Two electrons in H₅³⁺, with neighbouring nuclei 0.8 bohr apart

Nuclei of charges 1, 1, 1, 1 and 1 are fixed with the last four 0.8 bohr from the first, in tetrahedral directions. In atomic units and in the continuum, an electron has h = −∇²/2 − Σ Zₖ/rₖ. Bound the lowest level E of H = h₁ + h₂ + 1/r₁₂.

Final and intermediate bounds are rounded outwards (lower ones down, upper ones up). Gaps come from the printed bounds.

1. The united atom. Sharing the kinetic energy and the repulsion as 1/5, 1/5, 1/5, 1/5, 1/5 makes H an average of ions of charge 5. Their bare ground state has ⟨r₁₂⟩ = 7/16, so Bazley's projection gives E ≥ −25 + min(16/7, 75/8) = −159/7 ≥ −22.715.

2. The two lowest levels e₁ and e₂ of h. With K = (κ² − ∇²)/2, each 1/rₖ is K/κ on e^(−κrₖ) and at most K/(2κ) on its K-orthogonal complement (Coulomb Sturmians). In K's inner product their normalized overlap is S = (1 + κd)e^(−κd) at distance d. So h's nth level is at least −κ²/2 if Σ Zₖ + λₙ ≤ 2κ, where λₙ is the nth largest eigenvalue of SₖₗZₗ.
At κ = 3.32, S is at most 0.2568 (d = 0.8) and 0.0698 (d = 0.8√(8/3)), and λ₁ is at most the largest row sum with the weights 1, 0.61, 0.61, 0.61, 0.61:
nucleus 1: 1 + 2.44·0.2568 ≤ 1.627
nuclei 2, 3, 4 and 5: 1 + (0.2568 + 1.83·0.0698)/0.61 ≤ 1.631
As 5 + 1.631 ≤ 2·3.32, e₁ ≥ −3.32²/2 ≥ −5.512.
At κ = 3.13, S, rounded up by less than 0.001, is 0.287 and 0.086, and by interlacing λ₂ is at most the largest absolute row sum after removing nucleus 1:
nuclei 2, 3, 4 and 5: 1 + 3·0.086 = 1.258
As 5 + 1.258 ≤ 2·3.13, e₂ ≥ −4.899. Without repulsion, E ≥ −2·5.512 = −11.024.

3. Projecting on the unknown orbital. With Δ = e₂ − e₁, the dipole sum rule limits each coordinate's variance in h's ground state to 1/(2Δ), so ⟨r₁₂⟩ ≤ √(3/Δ) for two electrons in it. Bazley's bound 2e₁ + min(√(Δ/3), Δ) rises with both levels, so their lower bounds may stand in.
E ≥ −2·5.512 + min(√(0.613/3), 0.613) ≥ −10.572.

4. A trial state. Put both electrons in (1 + s)e^(−s) at nucleus 1, with s = 2.6r. Its kinetic energy is (3/14)·2.6², its self-repulsion is (5373/12544)·2.6, and its potential is 2.6·v(s), with v = 1/s − (1/s + 19/14 + 5s/7 + s²/7)e^(−2s).
Charge 1 at the centre: v = 9/14.
Charge 4 at distance 0.8: s = 2.08 and v ≥ 0.41924.
So E ≤ (3/7)·2.6² − 5.2·(9/14 + 4·0.41924) + (5373/12544)·2.6 ≤ −8.052.

Result: −10.572 ≤ E ≤ −8.052. Relative to the trial state's total binding, 8.052, the gaps are 182% (united atom), 36.9% (no repulsion) and 31.3% (sum rule). A Gaussian basis gives e₁ ≈ −4.666 and e₂ ≈ −2.655 (uncertified), with which step 3 would give −8.513.

Second case. Nuclei of charges 1, 1, 1, 1 and 1 are fixed with the last four 1.1 bohr from the first, in tetrahedral directions.

1. The united atom. As in the last case.

2. The two lowest levels e₁ and e₂ of h.
At κ = 3.16, S is at most 0.1385 (d = 1.1) and 0.0229 (d = 1.1√(8/3)), and λ₁ is at most the largest row sum with the weights 1, 0.57, 0.57, 0.57, 0.57:
nucleus 1: 1 + 2.28·0.1385 ≤ 1.316
nuclei 2, 3, 4 and 5: 1 + (0.1385 + 1.71·0.0229)/0.57 ≤ 1.312
As 5 + 1.316 ≤ 2·3.16, e₁ ≥ −3.16²/2 ≥ −4.993.
At κ = 3.05, S, rounded up by less than 0.001, is 0.153 and 0.028, and by interlacing λ₂ is at most the largest absolute row sum after removing nucleus 1:
nuclei 2, 3, 4 and 5: 1 + 3·0.028 = 1.084
As 5 + 1.084 ≤ 2·3.05, e₂ ≥ −4.652. Without repulsion, E ≥ −2·4.993 = −9.986.

3. Projecting on the unknown orbital.
E ≥ −2·4.993 + min(√(0.341/3), 0.341) ≥ −9.649.

4. A trial state. Put both electrons in (1 + s)e^(−s) at nucleus 1, with s = 2.1r. Its kinetic energy is (3/14)·2.1², its self-repulsion is (5373/12544)·2.1, and its potential is 2.1·v(s), with v = 1/s − (1/s + 19/14 + 5s/7 + s²/7)e^(−2s).
Charge 1 at the centre: v = 9/14.
Charge 4 at distance 1.1: s = 2.31 and v ≥ 0.39149.
So E ≤ (3/7)·2.1² − 4.2·(9/14 + 4·0.39149) + (5373/12544)·2.1 ≤ −6.487.

Result: −9.649 ≤ E ≤ −6.487. Relative to the trial state's total binding, 6.487, the gaps are 250% (united atom), 53.9% (no repulsion) and 48.7% (sum rule). A Gaussian basis gives e₁ ≈ −3.784 and e₂ ≈ −2.395 (uncertified), with which step 3 would give −6.888.

Third case. Nuclei of charges 1, 1, 1, 1 and 1 are fixed with the last four 1.4 bohr from the first, in tetrahedral directions.

1. The united atom. As in the last case.

2. The two lowest levels e₁ and e₂ of h.
At κ = 3.08, S is at most 0.0713 (d = 1.4) and 0.0071 (d = 1.4√(8/3)), and λ₁ is at most the largest row sum with the weights 1, 0.54, 0.54, 0.54, 0.54:
nucleus 1: 1 + 2.16·0.0713 ≤ 1.155
nuclei 2, 3, 4 and 5: 1 + (0.0713 + 1.62·0.0071)/0.54 ≤ 1.154
As 5 + 1.155 ≤ 2·3.08, e₁ ≥ −3.08²/2 ≥ −4.744.
At κ = 3.02, S, rounded up by less than 0.001, is 0.077 and 0.008, and by interlacing λ₂ is at most the largest absolute row sum after removing nucleus 1:
nuclei 2, 3, 4 and 5: 1 + 3·0.008 = 1.024
As 5 + 1.024 ≤ 2·3.02, e₂ ≥ −4.561. Without repulsion, E ≥ −2·4.744 = −9.488.

3. Projecting on the unknown orbital.
E ≥ −2·4.744 + min(√(0.183/3), 0.183) = −9.305.

4. A trial state. Put both electrons in (1 + s)e^(−s) at nucleus 1, with s = 1.8r. Its kinetic energy is (3/14)·1.8², its self-repulsion is (5373/12544)·1.8, and its potential is 1.8·v(s), with v = 1/s − (1/s + 19/14 + 5s/7 + s²/7)e^(−2s).
Charge 1 at the centre: v = 9/14.
Charge 4 at distance 1.4: s = 2.52 and v ≥ 0.36794.
So E ≤ (3/7)·1.8² − 3.6·(9/14 + 4·0.36794) + (5373/12544)·1.8 ≤ −5.453.

Result: −9.305 ≤ E ≤ −5.453. Relative to the trial state's total binding, 5.453, the gaps are 317% (united atom), 74.0% (no repulsion) and 70.6% (sum rule). A Gaussian basis gives e₁ ≈ −3.201 and e₂ ≈ −2.171 (uncertified), with which step 3 would give −5.816.